Bounds on the lowest ²E′ and ⁴A₂′ levels of B₃¹²⁺ (equilateral triangle, R = 0.6 bohr)

Three electrons move in the continuum around fixed nuclei: B(1), B(2) and B(3) form an equilateral triangle of side R, where R = 0.6. In atomic units Ĥ = h₁ + h₂ + h₃ + 1/r₁₂ + 1/r₁₃ + 1/r₂₃, with h = −∇²/2 − 5/r_B(1) − 5/r_B(2) − 5/r_B(3). Energies omit the nuclear repulsion, 3·25/0.6 = 125. The point group is D3h, with B(1) at (0.35, 0, 0), B(2) at (−0.17, 0.30, 0) and B(3) at (−0.17, −0.30, 0). In each of the sectors ²E′ (transforming like x) and ⁴A₂′ (transforming like y(3x² − y²)), the levels are E₀ ≤ E₁ ≤ …, with each multiplet counted once. Enclose E₀.

Bounds are rounded outwards (lower ones and ρ down, upper ones up). Percentage gaps come from the printed numbers.

The simplest bound unites the centres. With the hydrogen-like g_A = −∇²/2 − 15/r_A, h = (1/3)g_B(1) + (1/3)g_B(2) + (1/3)g_B(3), so dropping the repulsion and filling each g's shells gives at least −253.125 for doublets (1s² 2s) and −168.75 for quartets (1s 2s 2p). The states of h below −6 are counted by the eigenvalues above 1 of its Birman–Schwinger kernel. Expanding that in 1950 Sturmians, with a bound on the rest, shows that eigenvalue number 29 is at most 0.956, so there are only 28: 6×a₁′ + 6×e′ + 3×a₂″ + 3×e″ + a₂′. Gaussian orbitals |i⟩ approximate those, and a₂″ + 2×a₁′ + 2×e′ + e″ more allow for correlation. Bounds on their residuals prove h ≥ Σ eᵢ|i⟩⟨i| − 6(1 − P), where P projects on all 37. These are the main ones used below, with their radius about the centre of charge and their e:

orbital | √⟨r²⟩ | e
1a₁′ | 0.383 | −33.111
1e′ | 0.468 | −25.684
1a₂″ | 0.598 | −17.387
2a₁′ | 0.834 | −14.112
2e′ | 0.74 | −13.425
1e″ | 0.85 | −11.355
3e′ | 1.0 | −10.820
4e′ | 1.5 | −7.323

Without repulsion a configuration has its bare energy, the sum of its e. Bazley's projection restores part of the repulsion: by Cauchy–Schwarz, 1/r₁₂ is at least the operator that is (Q r₁₂ Q)⁻¹ on a set Q of orbital pairs and 0 elsewhere. One use of it is to split Ĥ into pairs, as half the sum of hᵢ + hⱼ + 2/rᵢⱼ. Each term is then above −55.486 (³E′) as a triplet and −61.556 (¹A₁′) as a singlet. That gives (3/4)(−55.486 − 61.556) ≥ −87.782 for doublets, which have on average 3/2 pairs of each kind, and (3/2)(−55.486) ≥ −83.229 for quartets, whose three pairs are all triplets. With the three projected repulsions kept together, a state with an electron outside P is only known to lie above the other two electrons' bound plus that electron's −6. That is a ceiling on the bounds, at −63.832 − 6 = −69.832 for doublets and −57.128 − 6 = −63.128 for quartets. With all pairs in Q, the sectors with the lowest bounds are:

sector | lowest configuration | bare | configurations | E₀ ≥
²E′ | (1a₁′)² 1e′ | −33.111 − 33.111 − 25.684 = −91.906 | 2936 | −85.726
²A₁′ | 1a₁′ (1e′)² | −33.111 − 25.684 − 25.684 = −84.479 | 1576 | −78.201
²A₂′ | 1a₁′ (1e′)² | −33.111 − 25.684 − 25.684 = −84.479 | 1352 | −78.085
²A₂″ | (1a₁′)² 1a₂″ | −33.111 − 33.111 − 17.387 = −83.609 | 1452 | −77.948
²E″ | (1a₁′)² 1e″ | −33.111 − 33.111 − 11.355 = −77.577 | 2692 | −72.710
⁴A₂′ | 1a₁′ (1e′)² | −33.111 − 25.684 − 25.684 = −84.479 | 668 | −79.560
⁴E″ | 1a₁′ 1e′ 1a₂″ | −33.111 − 25.684 − 17.387 = −76.182 | 1272 | −71.405
⁴E′ | 1a₁′ 1e′ 2a₁′ | −33.111 − 25.684 − 14.112 = −72.907 | 1314 | −68.678
⁴A₁′ | 1a₁′ 1e′ 2e′ | −33.111 − 25.684 − 13.425 = −72.220 | 654 | −68.004
⁴A₁″ | 1a₁′ 1e′ 1e″ | −33.111 − 25.684 − 11.355 = −70.150 | 620 | −66.076

The next bare energies in ²E′ are 1a₁′ (1e′)² at −84.479, (1a₁′)² 2e′ at −79.647 and (1e′)³ at −77.052. The next bare energies in ⁴A₂′ are 1a₁′ 1e′ 2e′ at −72.220, 1a₁′ 1e′ 3e′ at −69.615 and 1a₁′ 1e′ 4e′ at −66.118. With Q limited to pairs of the lowest orbitals (23 s in all), the ceiling and the first two levels' bounds are:

orbitals | ²E′ ceiling | E₀ ≥ | E₁ ≥ | ⁴A₂′ ceiling | E₀ ≥ | E₁ ≥
3 | −70.065 | −86.319 | −79.307 | −63.277 | −79.976 | −70.703
4 | −70.054 | −86.308 | −79.307 | −63.277 | −79.976 | −70.703
5 | −69.997 | −86.207 | −79.252 | −63.243 | −79.912 | −70.669
8 | −69.991 | −86.146 | −79.129 | −63.224 | −79.856 | −68.061
13 | −69.970 | −86.073 | −79.045 | −63.207 | −79.787 | −68.034
18 | −69.954 | −86.031 | −78.995 | −63.194 | −79.756 | −67.941
28 | −69.947 | −86.006 | −78.964 | −63.188 | −79.735 | −67.927
32 | −69.878 | −85.880 | −78.846 | −63.156 | −79.649 | −67.846
37 | −69.832 | −85.726 | −78.652 | −63.128 | −79.560 | −67.795

For a normalized ψ of K symmetrized correlated Gaussians, λ = ⟨Ĥ⟩ is an upper bound and r = (Ĥ − λ)ψ is the residual. If λ < ρ ≤ E₁, then (Ĥ − E₀)(Ĥ − ρ) ≥ 0, which gives Temple's E₀ ≥ λ − ‖r‖²/(ρ − λ). Even with half its kinetic energy, h is certified to stay above −46. So with T the electrons' kinetic energy and any s > 0, Ĥ + c ≥ (T + s)/2 for c = 138 + s/2. Dividing the product by Ĥ + c discounts the residual's short wavelengths, and gives the weighted bound E₀ ≥ λ − μ(ρ + c)/(ρ − λ) for a certified μ ≥ 2⟨r|(T + s)⁻¹|r⟩. Both norms are rounded up far enough to cover the rounding of λ.

²E′ has ρ = −78.66, s = 20 and c = 148:

K | λ | ‖r‖² | μ | Temple's bound | weighted bound | seconds
2 | −83.858 | 454 | 2.16 | −171.2 | −112.672 | 0.1
4 | −84.568 | 370 | 1.24 | −147.2 | −99.122 | 0.2
8 | −85.138 | 327 | 0.603 | −135.7 | −91.593 | 0.7
16 | −85.332 | 217 | 0.257 | −117.9 | −88.003 | 2.6
32 | −85.430 | 119 | 0.0822 | −103.1 | −86.272 | 8.2
64 | −85.458 | 69.9 | 0.0209 | −95.8 | −85.672 | 34
128 | −85.4654 | 39.3 | 0.00475 | −91.25 | −85.5138 | 130

In the last row ρ − λ = 6.8054, so the weighted bound subtracts 0.00475·69.34/6.8054 ≤ 0.0484.

⁴A₂′ has ρ = −67.8, s = 20 and c = 148:

K | λ | ‖r‖² | μ | Temple's bound | weighted bound | seconds
2 | −78.732 | 562 | 1.43 | −130.2 | −89.223 | 0.1
4 | −79.202 | 354 | 0.535 | −110.3 | −82.966 | 0.3
8 | −79.418 | 198 | 0.133 | −96.5 | −80.337 | 0.8
16 | −79.462 | 121 | 0.0378 | −89.9 | −79.722 | 2.2
32 | −79.4765 | 51.5 | 0.00776 | −83.89 | −79.5298 | 8.0
64 | −79.4791 | 26.7 | 0.00153 | −81.77 | −79.4897 | 37
128 | −79.47966 | 13.1 | 0.000296 | −80.61 | −79.48170 | 150

In the last row ρ − λ = 11.67966, so the weighted bound subtracts 0.000296·80.2/11.67966 ≤ 0.00204.

Here are the lower bounds together. In brackets is each one's gap to the best upper bound, relative to the ionization energy (the ion's ground energy, from a separate trial function, less this level's upper bound: −63.712 + 85.465 = 21.753 for ²E′) and the mean electron repulsion (4.918 for ⁴A₂′).

method | ²E′ | ⁴A₂′
united centres | −253.125 (771%) | −168.75 (1815%)
bare | −91.906 (30%) | −84.479 (102%)
pairs | −87.782 (11%) | −83.229 (76%)
Bazley, 37 orbitals | −85.726 (1.2%) | −79.560 (1.6%)
Temple | −91.25 (27%) | −80.61 (23%)
weighted | −85.5138 (0.22%) | −79.48170 (0.041%)
E₀ ∈ | [−85.5138, −85.4654] | [−79.48170, −79.47966]

⁴A₂′ − ²E′ is in [5.98370, 6.03414], and the first row whose bound on ⁴A₂′ proves that order is "bare". Adding 125 for the centres puts ²E′ above 39.486, at least 76.986 above separated ground-state B⁴⁺ + B⁴⁺ + B⁴⁺ (−25/2 − 25/2 − 25/2 = −37.5). Adding 125 for the centres puts ⁴A₂′ above 45.518, at least 83.018 above separated ground-state B⁴⁺ + B⁴⁺ + B⁴⁺. The lowest doublet is ²E′, as the same methods give ²A₁′ ≥ −78.201, ²A₂′ ≥ −78.085, ²A₂″ ≥ −77.948 and at least −72.710 in every other sector. The lowest quartet is ⁴A₂′, as the same methods give ⁴E″ ≥ −71.405, ⁴E′ ≥ −68.678, ⁴A₁′ ≥ −68.004 and at least −66.076 in every other sector. The last trial functions have these means, which are not bounds (Σ runs over the electrons or their pairs, and equivalent centres are averaged):

state | kinetic energy | r₁₂ | Σ1/rᵢⱼ | Σ1/r_B(1)
²E′ | 39.946 | 0.600 | 6.213 | 8.775
⁴A₂′ | 48.272 | 0.684 | 4.918 | 8.845